How many s, p, d, f and g electrons does Am³⁶⁺ have?

The americium ion Am³⁶⁺ has 59 electrons and a fixed nucleus, with H = Σᵢ(−½∇ᵢ² − 95/rᵢ) + W (continuum, nonrelativistic, atomic units), where W sums 1/rᵢⱼ over 1711 pairs. Let n count the electrons with orbital angular momentum l. Bound ⟨n⟩ in an exact ground state, of energy E.

Bounds are rounded outwards (lower ones down, upper ones up). The gap and percentages come from the printed numbers.

The Hartree–Fock determinant [Kr] 4d¹⁰ 4f¹³ ²F° gives E ≤ −27063. So for any number t, a lower bound L on H + tn gives, in the ground state, t⟨n⟩ ≥ L − E ≥ L + 27063. Smearing the 59 electrons to Gaussians of width s lowers their repulsion, and their difference from a screening charge (charges q shaped like exp(−r²/a²)) has a positive Coulomb energy. Dropping that square gives Onsager's inequality W ≥ Σᵢu(rᵢ) − D, with u(r) = maxₛ[Σq erf(r/√(a² + s²))/r − 1/(√(2π)s)] and D = ΣΣqq′/√(π(a² + a′²)). That leaves independent electrons, whose lowest levels we add up. At t = 0, (q, a) = (1.6, 0.015), (5.9, 0.043), (16, 0.11), (35.4, 0.28) gives D ≤ 7685.33 (the unrounded sum of self-energies near 68.1, 323, 928, 1785 and cross terms near 234, 260, 228, 902, 832, 2124). At a few radii, with one term for each Gaussian and the smeared electron's self-energy last, adding the terms as rounded:

r | best s | u(r) | screened charge 95 − ru
0.01 | 0.011 | 88 + 147 + 163 + 142 − 36 = 504 | 90.0
0.02 | 0.014 | 67 + 138 + 161 + 142 − 28 = 480 | 85.4
0.05 | 0.022 | 31.7 + 101.1 + 150.9 + 140.7 − 18.1 = 406.3 | 74.7
0.1 | 0.036 | 16.0 + 58.3 + 124.5 + 135.8 − 11.1 = 323.5 | 62.7
0.2 | 0.061 | 8.0 + 29.5 + 78.0 + 119.7 − 6.5 = 228.7 | 49.3
0.5 | 0.15 | 3.20 + 11.80 + 32.00 + 68.96 − 2.66 = 113.30 | 38.4
1 | 0.40 | 1.60 + 5.90 + 15.99 + 35.27 − 1.00 = 57.76 | 37.2

Lower bounds on the filled levels of −½∇² − 95/r + u are 1s² −4023.04, 2s² −744.50, 2p⁶ −724.62, 3s² −223.64, 3p⁶ −213.47, 3d¹⁰ −194.00, 4s² −88.32, 4p⁶ −83.46, 4d¹⁰ −74.25, 4f¹³ −61.51, so E ≥ −19770.43 − 7685.33 ≥ −27456. That gap, 393 or 1.5% of the upper bound's size, gets divided by t, so t can't be small, while a large t distorts the atom.

The term tn shifts every level of one l by t, so t > 0 bounds the count from below and t < 0 from above. Each time the screening is refitted and the levels are refilled. An l that the determinant leaves empty is only lowered. The table has the best t tried from a round series, and, if that gives information, a smaller and a larger one.

l | t | L | count
s | 100 | −26785 | ≥ 2.7
s | 200 | −26222 | ≥ 4.2
s | 500 | −25022 | ≥ 4.0
s | −30 | −27725 | ≤ 22.1
s | −70 | −28280 | ≤ 17.4
s | −150 | −30525 | ≤ 23.1
p | 70 | −26385 | ≥ 9.6
p | 150 | −25425 | ≥ 10.9
p | 300 | −24324 | ≥ 9.1
p | −20 | −27823 | ≤ 38.0
p | −50 | −28590 | ≤ 30.6
p | −100 | −30341 | ≤ 32.8
d | 70 | −26450 | ≥ 8.7
d | 150 | −25650 | ≥ 9.4
d | 300 | −25334 | ≥ 5.7
d | −30 | −28111 | ≤ 35.0
d | −70 | −29386 | ≤ 33.2
d | −150 | −32630 | ≤ 37.2
f | 5000 | −27162 | ≥ −0.1 (no information)
f | −20 | −27723 | ≤ 33.0
f | −50 | −28219 | ≤ 23.2
f | −100 | −29679 | ≤ 26.2
g | −20 | −27456 | ≤ 19.7
g | −50 | −27636 | ≤ 11.5
g | −100 | −28821 | ≤ 17.6

With the p levels raised by 150, (q, a) = (2.2, 0.017), (8.6, 0.055), (22.2, 0.15), (25.6, 0.34) gives D ≤ 7447.73 and, per electron, the lower bounds 1s² −4028.71, 2s² −749.67, 2p⁶ −579.94, 3s² −228.08, 3d¹⁰ −198.63, 4s² −91.63, 4d¹⁰ −77.65, 3p⁶ −67.98, 4f¹⁴ −65.05, 5s² −47.83, 5d³ −41.41, so H + tn ≥ −17977.09 − 7447.73 ≥ −25425. Compared with t = 0, the filling has 1 more in 4f, 2 more in 5s and 3 more in 5d, with 6 fewer in 4p. Hence the p count is ≥ (−25425 + 27063)/150 ≥ 10.9.

With the d levels raised by 150, (q, a) = (2.3, 0.017), (7.8, 0.054), (24.9, 0.15), (23.7, 0.4) gives D ≤ 7172.28 and, per electron, the lower bounds 1s² −4035.08, 2s² −756.61, 2p⁶ −737.08, 3s² −233.58, 3p⁶ −223.56, 4s² −95.24, 4p⁶ −90.45, 4f¹⁴ −69.12, 3d¹⁰ −54.50, 5s² −49.14, 5p⁶ −46.87, 5f −37.33, so H + tn ≥ −18477.07 − 7172.28 ≥ −25650. Compared with t = 0, the filling has 1 more in 4f, 2 more in 5s, 6 more in 5p and 1 more in 5f, with 10 fewer in 4d. Hence the d count is ≥ (−25650 + 27063)/150 ≥ 9.4.

With the g levels lowered by 50, (q, a) = (2, 0.016), (8.2, 0.052), (17.7, 0.13), (30.5, 0.37) gives D ≤ 6889.27 and, per electron, the lower bounds 1s² −4040.32, 2s² −763.25, 2p⁶ −743.24, 3s² −240.93, 3p⁶ −231.04, 3d¹⁰ −212.24, 4s² −98.38, 4p⁶ −93.67, 4d¹⁰ −84.94, 5g¹³ −83.15, so H + tn ≥ −20746.21 − 6889.27 ≥ −27636. Compared with t = 0, the filling has 13 more in 5g, with 13 fewer in 4f. Hence the g count is ≤ (−27636 + 27063)/(−50) ≤ 11.5.

Taking the best rows, and that each count lies between 0 and 59:

l | determinant | certified
s | 2 + 2 + 2 + 2 | 4.2 to 17.4
p | 6 + 6 + 6 | 10.9 to 30.6
d | 10 + 10 | 9.4 to 33.2
f | 13 | 0.0 to 23.2
g | 0 | 0.0 to 11.5

The lower bounds account for 24.5 of the 59 electrons, or 42%. The table shows a positive mean count for s, p and d, and leaves that open for f and g.